Ground-state bootstrap of a soft mode with two components

On the whole of ℝ², with ħ = 1, H = ½(p_x² + p_y²) + V and
  V = −0.5(x² + y²) − 0.25(x² + y²)² + 3x²y² + 0.5(x² + y²)³ − 0.5xy.
Bound the ground energy E₀ on both sides.

Bounds, including derived ones, are rounded outwards (lower ones down, upper ones up). Widths and growth factors come from the printed numbers, and keep two significant digits.

Expanded, V = 0.5x⁶ + 1.5x⁴y² + 1.5x²y⁴ + 0.5y⁶ − 0.25x⁴ + 2.5x²y² − 0.25y⁴ − 0.5x² − 0.5xy − 0.5y². The ground state is invariant under (x, y) → (−x, −y) and (x, y) → (y, x). The partial derivatives of V are
  V_x = 3x⁵ + 6x³y² + 3xy⁴ − x³ + 5xy² − x − 0.5y
  V_y = 3x⁴y + 6x²y³ + 3y⁵ + 5x²y − y³ − 0.5x − y
Stationarity, ⟨[H, O]⟩ = 0, gives
  O = xp_x: ⟨p_x²⟩ = 3⟨x⁶⟩ + 6⟨x⁴y²⟩ + 3⟨x²y⁴⟩ − ⟨x⁴⟩ + 5⟨x²y²⟩ − ⟨x²⟩ − 0.5⟨xy⟩
So E₀ = ⟨ε⟩, with ε = 2x⁶ + 6x⁴y² + 6x²y⁴ + 2y⁶ − 0.75x⁴ + 7.5x²y² − 0.75y⁴ − x² − xy − y².

Every state has ⟨O†O⟩ ≥ 0, and the ground state also has ⟨O†[H, O]⟩ ≥ 0, as O cannot lower its energy. For O = ∂_x + W, with a polynomial W, these are ⟨P⟩ ≥ 0 and ⟨N⟩ ≥ 0, where
  P = xV_x + W² − W_x, N = ½V_xx − 2WV_x + 0.5|∇W|², and likewise in the other variables.

From below:
  O = ∂_x + x − 0.17y + 0.47x³ + 0.01x²y + 1.3xy² + 0.08y³: P₁ = 3.2209x⁶ + 0.0094x⁵y + 7.2221x⁴y² + 0.1012x³y³ + 4.6916x²y⁴ + 0.208xy⁵ + 0.0064y⁶ − 0.06x⁴ − 0.1398x³y + 7.5966x²y² − 0.282xy³ − 0.0272y⁴ − 1.41x² − 0.86xy − 1.2711y² − 1
  O = ∂_y − 0.17x + y + 0.08x³ + 1.3x²y + 0.01xy² + 0.47y³: P₂ = 0.0064x⁶ + 0.208x⁵y + 4.6916x⁴y² + 0.1012x³y³ + 7.2221x²y⁴ + 0.0094xy⁵ + 3.2209y⁶ − 0.0272x⁴ − 0.282x³y + 7.5966x²y² − 0.1398xy³ − 0.06y⁴ − 1.2711x² − 0.86xy − 1.41y² − 1
  ε − 0.5P₁ − 0.5P₂ = 0.38635x⁶ − 0.1087x⁵y + 0.04315x⁴y² − 0.1012x³y³ + 0.04315x²y⁴ − 0.1087xy⁵ + 0.38635y⁶ − 0.7064x⁴ + 0.2109x³y − 0.0966x²y² + 0.2109xy³ − 0.7064y⁴ + 0.34055x² − 0.14xy + 0.34055y² + 1
This equals 0.99 + Σ vᵀGv, where the positive pivots of G's Gaussian elimination show that it is a sum of squares:
  v = (y², 1), G = [0.0056, −0.006225; −0.006225, 0.01], pivots ≈ 0.0056, 0.0031
  v = (y³, xy², x²y, x³, y, x), G = [0.38635, −0.05435, 0.0023, −0.036, −0.356, 0.054; −0.05435, 0.03855, −0.0146, −0.0015, 0.05145, −0.0187; 0.0023, −0.0146, 0.04615, −0.05435, −0.0296, 0.0506; −0.036, −0.0015, −0.05435, 0.38635, 0.05485, −0.3532; −0.356, 0.05145, −0.0296, 0.05485, 0.353, −0.07; 0.054, −0.0187, 0.0506, −0.3532, −0.07, 0.34055], pivots ≈ 0.39, 0.031, 0.040, 0.30, 0.0057, 6.1×10⁻⁴
Hence E₀ ≥ 0.99.

From above:
  O = ∂_x + 4x − 0.1y: N₃ = −24x⁶ + 0.6x⁵y − 48x⁴y² + 1.2x³y³ − 24x²y⁴ + 0.6xy⁵ + 15.5x⁴ − 0.2x³y − 31x²y² + xy³ + 1.5y⁴ + 6.5x² + 3.8xy + 2.4y² + 7.505
  O = ∂_y − 0.1x + 4y: N₄ = 0.6x⁵y − 24x⁴y² + 1.2x³y³ − 48x²y⁴ + 0.6xy⁵ − 24y⁶ + 1.5x⁴ + x³y − 31x²y² − 0.2xy³ + 15.5y⁴ + 2.4x² + 3.8xy + 6.5y² + 7.505
  −ε − 0.1N₃ − 0.1N₄ = 0.4x⁶ − 0.12x⁵y + 1.2x⁴y² − 0.24x³y³ + 1.2x²y⁴ − 0.12xy⁵ + 0.4y⁶ − 0.95x⁴ − 0.08x³y − 1.3x²y² − 0.08xy³ − 0.95y⁴ + 0.11x² + 0.24xy + 0.11y² − 1.501
This equals −2.18 + Σ vᵀGv:
  v = (y², x², 1), G = [0.264, 0.262, −0.4115; 0.262, 0.264, −0.4115; −0.4115, −0.4115, 0.679], pivots ≈ 0.26, 0.0040, 0.035
  v = (y³, xy², x²y, x³, y, x), G = [0.4, −0.06, 0.301, 0.067, −0.607, −0.091; −0.06, 0.598, −0.187, 0.301, 0.051, −0.456; 0.301, −0.187, 0.598, −0.06, −0.456, 0.051; 0.067, 0.301, −0.06, 0.4, −0.091, −0.607; −0.607, 0.051, −0.456, −0.091, 0.933, 0.12; −0.091, −0.456, 0.051, −0.607, 0.12, 0.933], pivots ≈ 0.40, 0.59, 0.34, 0.22, 0.0046, 0.0038
Hence E₀ ≤ 2.18.

Give weight 1 to x and y and weight 3 to each momentum. Both conditions, for all O up to a total weight, and stationarity, for products of two such O, form a semidefinite program in the moments. Its least and greatest ⟨H⟩ bound E₀, and its duals are checked exactly. The width between the bounds is relative to the zero-point energy, E₀ − min V ≈ 1.41.

constraints | free moments | lower | upper | width | seconds
⟨V⟩ with position moments only | 9 | −0.3258 | none | — | 0.03
weight 3, without ⟨O†[H, O]⟩ ≥ 0 | 9 | 1.008 | none | — | 0.03
weight 3 (12 operators) | 12 | 1.008 | 1.81 | 0.57 | 0.06
weight 4 (21 operators) | 21 | 1.048 | 1.119 | 0.050 | 0.1
weight 5 (33 operators) | 31 | 1.0824 | 1.0876 | 0.0037 | 0.2
weight 6 (51 operators) | 42 | 1.084093 | 1.08436 | 1.9×10⁻⁴ | 0.4
weight 7 (75 operators) | 57 | 1.08418392 | 1.08418454 | 4.4×10⁻⁷ | 1
weight 8 (105 operators) | 75 | 1.08418412 | 1.08418413 | 7.1×10⁻⁹ | 2

Trial states give E₀ ≤ 1.139 (Hartree product) and E₀ ≤ 1.08418413 (44 oscillator states a variable). The bootstrap's upper bound passes the first at weight 4.

With constraints left out at weight 5, each bound's distance from the opposite end of the best interval, [1.08418412, 1.08418413], grows by the factor in brackets:

restriction | lower | upper
momenta appear in no product | 1.0747 (×5.3) | 1.67 (×170)
no O above weight 3 mixes variables | 1.0750 (×5.1) | 1.44 (×100)
⟨O†O⟩ only without momenta | 0.39 (×390) | 1.38 (×87)
⟨O†[H, O]⟩ ≥ 0 only to weight 4, stationarity kept | 1.0824 (×1.0) | 1.105 (×6.1)
⟨O†O⟩ only to weight 4 | 1.053 (×17) | 1.115 (×9.0)

The same constraints bound other means. The further columns are uncertified.

mean of | certified at weight 5 | a loose optimum at weight 3, without ⟨O†[H, O]⟩ ≥ 0 | Hartree product state
x² | [0.2838, 0.2869] | 0.2980 | 0.27
xy | [0.0140, 0.0164] | 0.014 | 0 within 10⁻⁴
x⁴ | [0.2168, 0.2200] | 0.2674 | 0.19
p_x² | [0.9446, 0.9494] | 0.91 | 0.97

The loose optimum has ⟨x⁴⟩/⟨x²⟩² = 3.01, while the true ratio is in [2.633, 2.732]. O = x + y − 0.09x³ − 0.18x²y − 0.18xy² − 0.09y³ has zero mean, ⟨O[H, O]⟩ ≤ 0.7747 and ⟨O²⟩ ≥ 0.4723, so E₁ − E₀ ≤ 1.641 (diagonalization gives 1.627). The variance of x is at least 0.283, so the dipole sum rule makes its polarizability at least 4 × 0.283² ≥ 0.320.